Ising square pyramid of five spins with a staggered mode

With Pauli matrices X, Y, Z, and no cut-off on the quanta, whose energy is the unit,
H = h + a†a + gV(a + a†), g = 0.4,
h = Z₁ + Z₂ + Z₃ + Z₄ + Z₅ + Z₁Z₂ + Z₁Z₃ + Z₁Z₄ + Z₁Z₅ + Z₂Z₃ + Z₂Z₅ + Z₃Z₄ + Z₄Z₅,
V = X₁ − X₂ − X₃ − X₄ − X₅.
Enclose the lowest energy E.

Bounds, which may include a small safety margin, are rounded outwards (lower ones down, upper ones up). Gaps come from the printed numbers.

h has the lowest level −5.000. With |A|² = A†A, dropping |a + gV|² leaves h − 0.16V² ≥ −6.497, where
V² = 5 − 2(X₁X₂ + X₁X₃ + X₁X₄ + X₁X₅ − X₂X₃ − X₂X₄ − X₂X₅ − X₃X₄ − X₃X₅ − X₄X₅).
The bound ignores the commutators
C = [h, V] = 2i(Y₁ − Y₂ − Y₃ − Y₄ − Y₅) + 2i(Y₁Z₂ − Z₁Y₂ + Y₁Z₃ − Z₁Y₃ + Y₁Z₄ − Z₁Y₄ + Y₁Z₅ − Z₁Y₅ − Y₂Z₃ − Z₂Y₃ − Y₂Z₅ − Z₂Y₅ − Y₃Z₄ − Z₃Y₄ − Y₄Z₅ − Z₄Y₅),
D = [V, C] = −4(Z₁ + Z₂ + Z₃ + Z₄ + Z₅) − 8(Y₁Y₂ + Z₁Z₂ + Y₁Y₃ + Z₁Z₃ + Y₁Y₄ + Z₁Z₄ + Y₁Y₅ + Z₁Z₅ − Y₂Y₃ + Z₂Z₃ − Y₂Y₅ + Z₂Z₅ − Y₃Y₄ + Z₃Z₄ − Y₄Y₅ + Z₄Z₅),
C†C = 84 + 32Z₁ + 24(Z₂ + Z₃ + Z₄ + Z₅) − 8(X₁X₂ + X₁X₃ + X₁X₄ + X₁X₅ − X₂X₃ − Z₂Z₃ − X₂X₅ − Z₂Z₅ − X₃X₄ − Z₃Z₄ − X₄X₅ − Z₄Z₅) − 24(Y₁Y₂ + Y₁Y₃ + Y₁Y₄ + Y₁Y₅ − Z₂Z₄ − Z₃Z₅) + 16(Z₁Z₂ + Z₁Z₃ + Z₁Z₄ + Z₁Z₅ + Y₂Y₃ + Y₂Y₅ + Y₃Y₄ + Y₄Y₅) + 32(Y₂Y₄ + Y₃Y₅) − 16(Y₁Y₂Z₃ + Y₁Z₂Y₃ − Z₁Y₂Y₃ − Z₁Y₂Y₄ + Y₁Y₂Z₅ + Y₁Z₂Y₅ − Z₁Y₂Y₅ + Y₁Y₃Z₄ + Y₁Z₃Y₄ − Z₁Y₃Y₄ − Z₁Y₃Y₅ + Y₁Y₄Z₅ + Y₁Z₄Y₅ − Z₁Y₄Y₅ − Y₂Z₃Y₄ − Z₂Y₃Y₅ − Y₂Y₄Z₅ − Y₃Z₄Y₅) − 8(Y₁Y₂Z₄ + Y₁Z₂Y₄ + Y₁Y₃Z₅ + Y₁Z₃Y₅ − Y₂Y₃Z₄ − Z₂Y₃Y₄ − Y₂Y₃Z₅ − Y₂Z₃Y₅ − Y₂Z₄Y₅ − Z₂Y₄Y₅ − Y₃Y₄Z₅ − Z₃Y₄Y₅) − 8(Y₁Y₂Z₃Z₄ + Y₁Z₂Z₃Y₄ − Z₁Y₂Y₃Z₄ − Z₁Z₂Y₃Y₄ + Y₁Z₂Y₃Z₅ + Y₁Z₂Z₃Y₅ − Z₁Y₂Y₃Z₅ − Z₁Y₂Z₃Y₅ + Y₁Y₂Z₄Z₅ + Y₁Z₂Y₄Z₅ − Z₁Y₂Z₄Y₅ − Z₁Z₂Y₄Y₅ + Y₁Y₃Z₄Z₅ + Y₁Z₃Z₄Y₅ − Z₁Y₃Y₄Z₅ − Z₁Z₃Y₄Y₅ − Y₂Y₃Z₄Z₅ − Y₂Z₃Z₄Y₅ − Z₂Y₃Y₄Z₅ − Z₂Z₃Y₄Y₅) − 16(Y₁Z₂Y₃Z₄ − Z₁Y₂Z₃Y₄ + Y₁Y₂Z₃Z₅ − Z₁Z₂Y₃Y₅ + Y₁Z₂Z₄Y₅ − Z₁Y₂Y₄Z₅ + Y₁Z₃Y₄Z₅ − Z₁Y₃Z₄Y₅ − Y₂Z₃Y₄Z₅ − Z₂Y₃Z₄Y₅).

Eigenstates have ⟨[H, Va]⟩ = ⟨(C − V)a − gV²⟩ = 0. Adding cg times this and its adjoint turns the square into |a + g(1 − c)V − gcC|², and leaves h − g²[(1 + c²)V² − c(1 − c)D + c²C†C]. Its lowest level, a lower bound on E for any c, is at least −6.167 at c = 0.05, −5.940 at 0.1, −5.814 at 0.15, −6.365 at 0.2 and −7.314 at 0.25 (near the best of eleven values tried, 20 ms in all). For c = 0.15 the operator is
h − 0.1636V² + 0.0204D − 0.0036C†C.

The adiabatic bound works with the coordinate q = (a + a†)/2 instead. The zero-point energy of an oscillator of frequency κ gives a†a ≥ (1 − κ²)q² − (1 − κ)/2, and what is left can be minimized at each q. The lowest level of h + 0.8qV is concave in q, so it lies above its chords, and its slope is at most 4 in size. At q = 0, ±0.4, …, ±2.4 it is at least −5.001, −5.16, −5.717, −6.734, −8.01, −9.399, −10.846. With κ = 0.1 the worst piece is −2.454 − 3.4725q + 0.99q² − 0.45, at q ≈ 1.754, so E ≥ −5.950. A finer and wider grid gives −5.940 at κ = 0.1, and a coherent state at q = 1.7 gives E ≤ −5.459.

Ritz gives −5.193 with 1 quantum, −5.283 with 2, −5.428 with 4, −5.565 with 8 and −5.5760114 with 16. From below, E ≥ x if every 32×32 pivot Fₙ = h + n − x − (n + 1)g²VFₙ₊₁⁻¹V is positive, where a completed square shows Fₙ ≥ n/2 for large n. With that and Ritz at 29 quanta, E is in [−5.5760121, −5.5760120] (0.1 s). Relative to the shift from h's level (≈ 0.576) the gaps are 160% (square), 41% (commutator) and 63% (adiabatic).

uncertified means | h | V² | D | C†C
lowest level at c = 0 | −4.06 | 15.23 | 47.91 | 52.07
at c = 0.15 | −3.80 | 16.42 | 41.68 | 49.51
Ritz state, with ⟨a†a⟩ ≈ 2.1 | −3.09 | 17.64 | 34.29 | 111.83

As g varies, with the lower bounds on the left:
g | square | commutator (c) | adiabatic (κ) | E | coherent state
0.1 | −5.052 | −5.022 (0.15) | −5.021 (0.96) | [−5.012, −5.011] | −4.999
0.2 | −5.228 | −5.093 (0.15) | −5.091 (0.82) | [−5.051, −5.050] | −4.999
0.3 | −5.625 | −5.250 (0.2) | −5.226 (0.55) | [−5.140, −5.139] | −4.999
0.4 | −6.497 | −5.814 (0.15) | −5.940 (0.1) | [−5.577, −5.576] | −5.459
0.6 | −10.409 | −9.981 (0.05) | −10.326 (0.05) | [−9.843, −9.842] | −9.828
0.8 | −16.881 | −16.612 (0.03) | −17.039 (0) | [−16.545, −16.544] | −16.536